Gap of a frustration-free condensate with 4 modes

N bosons with annihilators a, b, c, d have the Hamiltonian H/N, where H = 3B₁†B₁ + 3B₂†B₂ + 2B₃†B₃ + 3B₄†B₄ + 2B₅†B₅ and
B₁ = ab − bd
B₂ = ab − cd
B₃ = ad − cd
B₄ = bc − cd
B₅ = bc − d²
Bound the least nonzero level Δ as N → ∞.

All bounds are rounded outwards (lower ones down, upper ones up). The percentage width comes from the printed bounds.

H is a sum of positive terms hᵢⱼ, one for each pair of particles. On monomials in the creation operators it acts by differentiation, and is an integer matrix. Two particles: H = [[6,0,0,−3,−3,0], [0,2,0,0,−2,0], [0,0,5,0,−3,−4], [−3,0,0,3,0,0], [−3,−2,−3,0,8,0], [0,0,−2,0,0,4]] on ab,ad,bc,bd,cd,d²; and H = 0 on any other pair. So a pair term has norm at most 11.829.

Upper bounds. A condensate φ on which every B vanishes has zero energy. Move one boson to an eigenvector of the weighted sum of ∇B∇Bᵀ/|φ|². That state is an eigenstate of H/N up to an error of order 1/√N, so each nonzero eigenvalue x is at least Δ. A search for condensates with low x gave these examples. By amplitudes a:b:c:d,
1:0:0:0 has [[0,0,0,0], [0,6,0,0], [0,0,0,0], [0,0,0,2]], x²(x − 2)(x − 6) = 0, so Δ ≤ 2.
0:1:0:0 has [[6,0,0,−3], [0,0,0,0], [0,0,5,0], [−3,0,0,3]], x(x − 5)(x² − 9x + 9) = 0, so Δ ≤ (9 − 3√5)/2 ≤ 1.146.
0:0:1:0 has [[0,0,0,0], [0,5,0,−3], [0,0,0,0], [0,−3,0,8]], x²(x² − 13x + 31) = 0, so Δ ≤ (13 − 3√5)/2 ≤ 3.146.
3:0:2:0 has [[0,0,0,0], [0,74,0,−30], [0,0,0,0], [0,−30,0,26]]/13, x²(169x² − 1300x + 1024) = 0, so Δ ≤ (50 − 6√41)/13 ≤ 0.8909.
1:1:1:1 has [[8,3,−5,−6], [3,8,−1,−10], [−5,−1,7,−1], [−6,−10,−1,17]]/4, x(16x³ − 160x² + 395x − 207) = 0, so Δ ≤ 0.7178.

Lower bounds. H² sums products of pair terms that coincide (≥ 0), share one particle (T) or are disjoint (R ≥ 0). If T + tR ≥ κH for n particles and some fixed t, averaging over the n-subsets of N particles gives T + tR(n − 3)/(N − 3) ≥ κH(N − 2)/(n − 2). For large N the left side is at most H², so Δ ≥ κ/(n − 2).

Lower bounds on Δ as n grows. Knabe's version uses only the n-particle gap ε and the pair term's norm, and the other columns are κ/(n − 2):
n | largest matrix | gap ε of H ≥ | Knabe (ε − 11.829)/(n − 2) | t = 0 | t = 1 | t = 100 | seconds
3 | 15 | 1.825 | none | fails (≈ −2.5) | fails (≈ −2.5) | fails (≈ −2.5) | 0.02
4 | 29 | 2.29 | none | fails (≈ −1.4) | fails (≈ −1.2) | fails (≈ −0.55) | 0.02
5 | 49 | 2.716 | none | fails (≈ −0.89) | fails (≈ −0.63) | 0.00195 | 0.03
7 | 111 | 3.574 | none | fails (≈ −0.42) | fails (≈ −0.16) | 0.424 | 0.06
10 | 274 | 5.101 | none | fails (≈ −0.15) | 0.104 | 0.637 | 0.4

So 0.637 ≤ Δ ≤ 0.7178, a width of 11% of the upper bound. A worst state (uncertified) at n = 10, t = 100 has mean composition 33:21:28:18%, against 25:25:25:25% for the best condensate above.